Rotational levels of ¹⁴N¹⁹F up to J = 80

For the ³Σ⁻ state of ¹⁴N¹⁹F, with electron spin ignored, let ρ = r/(1.321 Å) > 0 be the scaled bond length and z = 1 − 1/ρ. At rotational quantum number J, in cm⁻¹,

H_J = 1.198(−d²/dρ² + J(J + 1)/ρ²) + V, V = 276100z² − 249000z³ − 205000z⁴ − 498000z⁵ + 3600000z⁶.

The constant B = 1.198 belongs to the reduced mass 8.0613 u. V was fitted to CCSD(T)/def2-TZVPP energies from 1.12 to 1.70 Å (rms error 9 cm⁻¹ about its unrounded minimum) and made to keep a single well outside that range; the rounded numbers define H_J.

Bound the lowest eigenvalue E(J) for J ≤ 80, and the rotational constant B₀ = 1.198⟨1/ρ²⟩ of the J = 0 state. All claims are about this model, not about experiment.

Bounds, including the coefficients of linear ones, the range of B₀'s percentage change and any figure marked "at least", are rounded outwards (lower ones down, upper ones up). Gaps and percentages come from the printed numbers.

By Sturm's theorem V ≥ 196670(z − 0.00035)² − 0.1 for all z < 1. The right side is Kratzer's potential, 196670/ρ² − 393202.3/ρ + 196532.3. Its 1/ρ² term joins the centrifugal one, leaving a Coulomb problem at any J. With g = 196670/1.198 = 164165.275 and n = ½ + √(g + (J + ½)²),

E(J) ≥ 196670·0.99965²·(1 − g/n²) − 0.1.

At J = 0, n = 405.673451 and E ≥ 484; at J = 80, n = 413.592635 and E ≥ 7920. The curve 194000(z + 0.002)² − 4, also under V and with its own g = 161936.561, gives a lower bound β on the next level when n is raised by 1.

Trial functions ρ^p exp(−bρ) have rational moments. For J = 0 take p = 478.7 and b = 477, so that (957.4 − k)⟨zᵏ⁺¹⟩ = (3.4 − 2k)⟨zᵏ⟩ + k⟨zᵏ⁻¹⟩ and ⟨z⟩ = 0.00355, ⟨z²⟩ = 0.00105079, ⟨z³⟩ = 6.774×10⁻⁶, ⟨z⁴⟩ = 3.28×10⁻⁶, ⟨z⁵⟩ = 1.26×10⁻⁸ and ⟨z⁶⟩ = 1.72×10⁻⁸. The kinetic energy is 1.198·477²/956.4 = 285.006 and ⟨V⟩ = 290.122 − 1.687 − 0.673 − 0.006 + 0.062. The sum ε, rounded up below, is an upper bound, and with the variance σ² Temple's lower bound is ε − σ²/(β − ε).

J | Kratzer's bound | p | b | ε | σ² | β | Temple's bound
0 | 484 | 478.7 | 477 | 572.83 | 445 | 1440 | 572.30
20 | 984 | 478.56 | 476 | 1072.06 | 441 | 1938 | 1071.54
40 | 2421 | 475.1 | 470 | 2511.81 | 456 | 3371 | 2511.27
60 | 4754 | 472.24 | 463 | 4861.61 | 451 | 5697 | 4861.06
80 | 7920 | 466 | 451 | 8071.11 | 467 | 8852 | 8070.50

At J = 80 the gap between the bounds, relative to the rotational energy 7498, is 2.0% with Kratzer's curve (200 ms) and 0.0081% with Temple's (70 ms, given β). Mixing in the powers ρ^(p−2) to ρ^(p+2) gives [8070.95399, 8070.95439], or 5.3×10⁻⁶% (4 ms, given β, p and b), and with ρ^(p−4) to ρ^(p+4) the gap is 1.3×10⁻⁷% (8 ms). Those nine functions give 572.69494 ≤ E(0) ≤ 572.69495, 1071.92767 ≤ E(20) ≤ 1071.92768, 2511.66747 ≤ E(40) ≤ 2511.66748, 4861.46637 ≤ E(60) ≤ 4861.46638 and 8070.95433 ≤ E(80) ≤ 8070.95434.

H_J is linear in λ = J(J + 1), so E is a minimum of linear functions and concave in λ. It lies above the chord from λ = 0 to 6480, and below the line given by the J = 0 trial function, whose ⟨1/ρ²⟩ is 954²/(957.4·956.4). For all 81 values of J at once,

572.69 + 1.15713λ ≤ E(J) ≤ 572.83 + 1.19075λ.

At J = 40 (λ = 1640) this reads 2470.3832 ≤ E ≤ 2525.66. The chord loses 41 there, against 91 for Kratzer's curve.

B₀ is the slope at λ = 0, so it lies between the slopes of the chords on either side. The operator is just as well defined for the unphysical λ = ±¼. Thirteen functions give E ≥ 572.39723327 at λ = −¼, E ≤ 572.69494262 at 0 and E ≥ 572.99265130 at ¼, so 1.1908347 ≤ B₀ ≤ 1.1908374. Zero-point motion thus changes the rotational constant of ¹⁴N¹⁹F by −0.5982% to −0.5978%. Dunham's first-order estimate, with ω = 2√(1.198·276100) and a₁ = −249000/276100 − 2, is B + 3B²(1 + a₁)/ω = 1.1908810, too high by at least 4.3×10⁻⁵.

Concavity also makes the rigid rotor E(0) + B₀λ an upper bound. Its certified excess, beside the usual centrifugal estimate (1.198²/276100)λ², is:

J | excess | estimate
20 | [0.9178, 0.9190] | 0.916950
40 | [13.9963, 14.0009] | 13.9809
60 | [69.6835, 69.6935] | 69.6321
80 | [218.349, 218.367] | 218.2716

At J = 80 the estimate is too low by at least 0.077.

Gaps and ratios use the printed bounds unless stated. Intermediate decimals and uncertified values are each rounded from full precision.